The hyperfine ground state of an organic triplet with 10 nuclei

A spin 1, S₁, has H = Σ A S₁·I (model values, MHz) with 2 × ¹⁴N (I = 1, A = 40), 4 × ¹H (I = 1/2, A = 24), 2 × ¹⁴N (I = 1, A = 20) and 2 × ¹⁴N (I = 1, A = −60). Bound the lowest energy E₀.

Bounds are rounded outwards (lower ones down, upper ones up), term by term in the sums for δ. Errors come from the printed bounds.

E₀ is at least the sum of the minima of H's parts, and for spins a ≤ b a dot product lies between −a(b+1) and ab. Nucleus by nucleus, E₀ ≥ −2×40×1×(1 + 1) − 4×24×(1/2)×(1 + 1) − 2×20×1×(1 + 1) − 2×60×1×1 = −456.

Call the groups' total spins S₂ to S₅. A star of bonds has no sign problem, so by Perron–Frobenius the ground state has each at its largest size, K = 2×1 = 2 for S₂, 4×1/2 = 2 for S₃, 2×1 = 2 for S₄ and 2×1 = 2 for S₅. Lieb–Mattis gives its total spin, S = |2 + 2 + 2 − 2 − 1| = 3. The collinear state gives E₀ ≤ −1×(40×2 + 24×2 + 20×2 + 60×2) = −288, and group by group E₀ ≥ −40×1×(2 + 1) − 24×1×(2 + 1) − 20×1×(2 + 1) − 60×1×2 = −372.

Slice the couplings into nested layers, each with one coupling to a sum of spins S(…):
  16 S₁·S₂ ≥ −16×1×(2 + 1) = −48
  4 S₁·S(2,3) ≥ −4×1×(4 + 1) = −20
  20 S₁·S(2,3,4) ≥ −20×1×(6 + 1) = −140
  −60 S₁·S₅ ≥ −60×1×2 = −120
So E₀ ≥ −328.

The negative couplings give at least −120, and the positive ones can be treated better. Split S₁ into 2 spins 1/2, and minimize each alone. For spin 1/2 and A > 0 the ground state has every group up and the central spin down, mixed with single flip-flops. Its energy is −ΣAK/2 − δ, where the secular equation reads δ = Σ A²K/(2ΣAK + 2δ − A). Here 2ΣAK = 336 and A²K = 40²×2 = 3200, 24²×2 = 1152, 20²×2 = 800. The right side falls with δ, so upper and lower bounds alternate, starting from half the largest A:
  δ ≤ 20 gives δ ≥ 3200/336 + 1152/352 + 800/356 ≥ 9.52 + 3.27 + 2.24 = 15.03
  δ ≥ 15.03 gives δ ≤ 3200/326.06 + 1152/342.06 + 800/346.06 ≤ 9.82 + 3.37 + 2.32 = 15.51
  δ ≤ 15.51 gives δ ≥ 3200/327.02 + 1152/343.02 + 800/347.02 ≥ 9.785 + 3.358 + 2.305 = 15.448
  δ ≥ 15.448 gives δ ≤ 3200/326.896 + 1152/342.896 + 800/346.896 ≤ 9.79 + 3.36 + 2.307 = 15.457
So E₀ ≥ −120 − 2×(336/4 + 15.457) = −318.914.

From above, couple spins of sizes a and b to c (a ⊗ b → c), step by step. In a coupled state Sᵢ acts as gᵢS(X) (projection theorem), with g = 1 at first. Joining X to Y adds the energy G times the product S(X)·S(Y), where G = Σ A gᵢgⱼ over the bonds between them:
  Align S(1,5) to 3: g = 1/3 for spin 1 and 2/3 for spin 2, inner bonds −60×2 = −120.
  Align S(2,3,4) to 6: g = 1/3.
  S(1,5) with S(2,3,4), 3 ⊗ 6 → 3: product (12 − 12 − 42)/2 = −21, G = 40×(1/3)×(1/3) + 24×(1/3)×(1/3) + 20×(1/3)×(1/3) = 28/3, energy −196.
So E₀ ≤ −120 − 196 = −316, with S = 3.

Diagonalizing 155 states certifies −317.87 ≤ E₀ ≤ −317.86 MHz. Measured from the upper end, and relative to the 29.86 that it gains below the collinear state, the errors are 463% for nuclei, 181% for groups, 34% for layers, 3.5% for δ and 6.2% for the coupled state. At total Sᶻ = 3, ⟨Sᶻ⟩ ≈ −0.737 for S₁, 1.645 for S₂, 1.770 for S₃, 1.811 for S₄ and −1.489 for S₅.